Certified bond orders and charges of the indenyl cation in the Hubbard model

The neutral parent is C₉H₇, with the SMILES [CH]1C=Cc2ccccc21. Its nine carbons, numbered in that order, have one π orbital each, and the 10 bonds are 1–2–…–9, 1–9 and 4–9. The Hamiltonian is H = −t Σ hᵢⱼ + U Σ nᵢ↑nᵢ↓, where hᵢⱼ = Σσ (c†ᵢσ cⱼσ + h.c.) hops along a bond. Here t = 1 and U = 4, so energies are in units of t.

Consider the lowest state of this finite lattice model with eight π electrons and total spin S = Sᶻ = 0, or the equal mixture if there are several. We bound its expectation values of 12 local operators X, such as h₆₇, n₆, n₁↑n₁↓ and S₆·S₇. A bond's order is ⟨hᵢⱼ⟩/2.

Bounds are rounded outwards (lower ones down, upper ones up, after a tiny safety margin that can shift even round values). Ratios and percentages come from the printed numbers.

The Hückel levels are −2.323, −1.545, −1.194, −0.729, −0.295, 0.902, 1.295, 1.695 and 2.194, so eight free electrons close a shell below a gap of 0.434. Atom by atom, the frontier orbitals are (0.21, 0.56, 0.21, −0.41, −0.09, 0.35, 0.35, −0.09, −0.41) at −0.729 and (0.54, 0, −0.54, −0.16, 0.34, 0.26, −0.26, −0.34, 0.16) at −0.295. A Lanczos vector of spin 0 over 15,876 determinants shows that the lowest singlet has ⟨H⟩ ≤ −6.5749, against −5.3870 for the best determinant found, a correlation energy of 1.1879. So that singlet's ⟨X⟩ lies between the least and greatest values over all moments that obey its ceiling on ⟨H⟩, make ⟨A†B⟩ a positive semidefinite matrix, and have ⟨A†Z⟩ = 0 for Z = Σnᵢ − 8 and the total Sᶻ and S⁺. They are also invariant under spin rotations and the symmetry (1↔3, 4↔9, 5↔8, 6↔7). A and B run over 1, cᵢσ, nᵢ, nᵢ↑nᵢ↓, cᵢ↑cᵢ↓ and the spins Sᵢ and the families below, together with adjoints, spin-rotated images and i ↔ j.

level | added | moments | ⟨H⟩ ≥ | room under the ceiling | room/correlation energy | seconds for all X
1 | nᵢ↓cᵢ↑ on the 9 atoms | 202 | −7.8591 | 1.2842 | 108% | 1.1
2 | Sᶻᵢcⱼ↑ + S⁻ᵢcⱼ↓ on the 10 bonds | 430 | −7.2492 | 0.6743 | 57% | 3.2
3 | Sᶻᵢcₖ↑ + S⁻ᵢcₖ↓ on the 13 pairs i, k two bonds apart; nᵢcⱼ↑ on the 10 bonds; c†ᵢσ cⱼσ′ and cᵢσ cⱼσ′ on the 10 bonds | 1634 | −7.0675 | 0.4926 | 41% | 81
4 | stationarity conditions, ⟨[H, A†B]⟩ = 0, true of any eigenstate, for A and B of the form cᵢ↑ or nᵢ↓cᵢ↑ | 1676 | −7.0661 | 0.4912 | 41% | 86

Each end of each interval on ⟨X⟩ has its own verified certificate.

X | free electrons | level 1 | level 2 | level 3 | level 4 | symmetry-averaged trial state
h₁₂ | 1.318 | [0.01, 1.42] | [0.26, 1.40] | [0.379, 1.350] | [0.474, 1.232] | 1.094
h₁₉ | 0.784 | [−0.15, 1.70] | [0.15, 1.52] | [0.281, 1.422] | [0.347, 1.288] | 0.720
h₄₅ | 1.322 | [−0.10, 1.74] | [0.27, 1.58] | [0.400, 1.504] | [0.485, 1.357] | 1.123
h₄₉ | 1.075 | [−0.65, 1.81] | [−0.27, 1.61] | [−0.092, 1.496] | [0.068, 1.320] | 0.869
h₆₇ | 1.460 | [−0.54, 1.94] | [−0.06, 1.81] | [0.134, 1.728] | [0.231, 1.462] | 1.241
h₆₇ − h₁₉ | 0.676 | [−1.69, 1.63] | [−1.12, 1.28] | [−0.911, 1.115] | [−0.765, 0.906] | 0.521
n₁ | 0.662 | [0.43, 1.29] | [0.55, 1.17] | [0.600, 1.127] | [0.676, 1.026] | 0.824
n₆ | 0.925 | [0.45, 1.28] | [0.57, 1.16] | [0.617, 1.119] | [0.690, 1.042] | 0.934
n₁↑n₁↓ | 0.110 | [−0.01, 0.33] | [−0.01, 0.23] | [0.001, 0.200] | [0.014, 0.149] | 0.057
n₄↑n₄↓ | 0.274 | [−0.01, 0.35] | [0.00, 0.27] | [0.005, 0.238] | [0.031, 0.182] | 0.112
S₁·S₉ | −0.058 | [−0.71, 0.71] | [−0.57, 0.16] | [−0.499, 0.099] | [−0.468, 0.094] | −0.088
S₆·S₇ | −0.200 | [−0.75, 0.75] | [−0.69, 0.21] | [−0.644, 0.158] | [−0.583, 0.150] | −0.422

No level proves that bond 6–7 has a higher order than 1–9, that the interaction lowers ⟨n₁↑n₁↓⟩, that the interaction lowers ⟨S₆·S₇⟩, that atom 6 has a positive π charge or that atom 1 has a positive π charge, as in the trial state. Subtracting level 4's intervals of h₆₇ and h₁₉ would give [−1.057, 1.115], 1.30 times as wide as bounding the difference itself. Stationarity narrows the intervals by 6% for S₁·S₉ up to 35% for n₄↑n₄↓.

A worse trial state raises the ceiling. At level 3 the interval for h₁₉ then grows like this:

ceiling raised by | room | interval | width/√room
0 | 0.4926 | [0.281, 1.422] | 1.6
0.5 | 0.9926 | [0.010, 1.620] | 1.6
1 | 1.4926 | [−0.228, 1.752] | 1.6
7 | 7.4926 | [−1.623, 2.001] | 1.3

From the first row to the third, the width goes as the room to the power 0.50, near the ½ expected if the least energy at fixed ⟨X⟩ is quadratic in ⟨X⟩.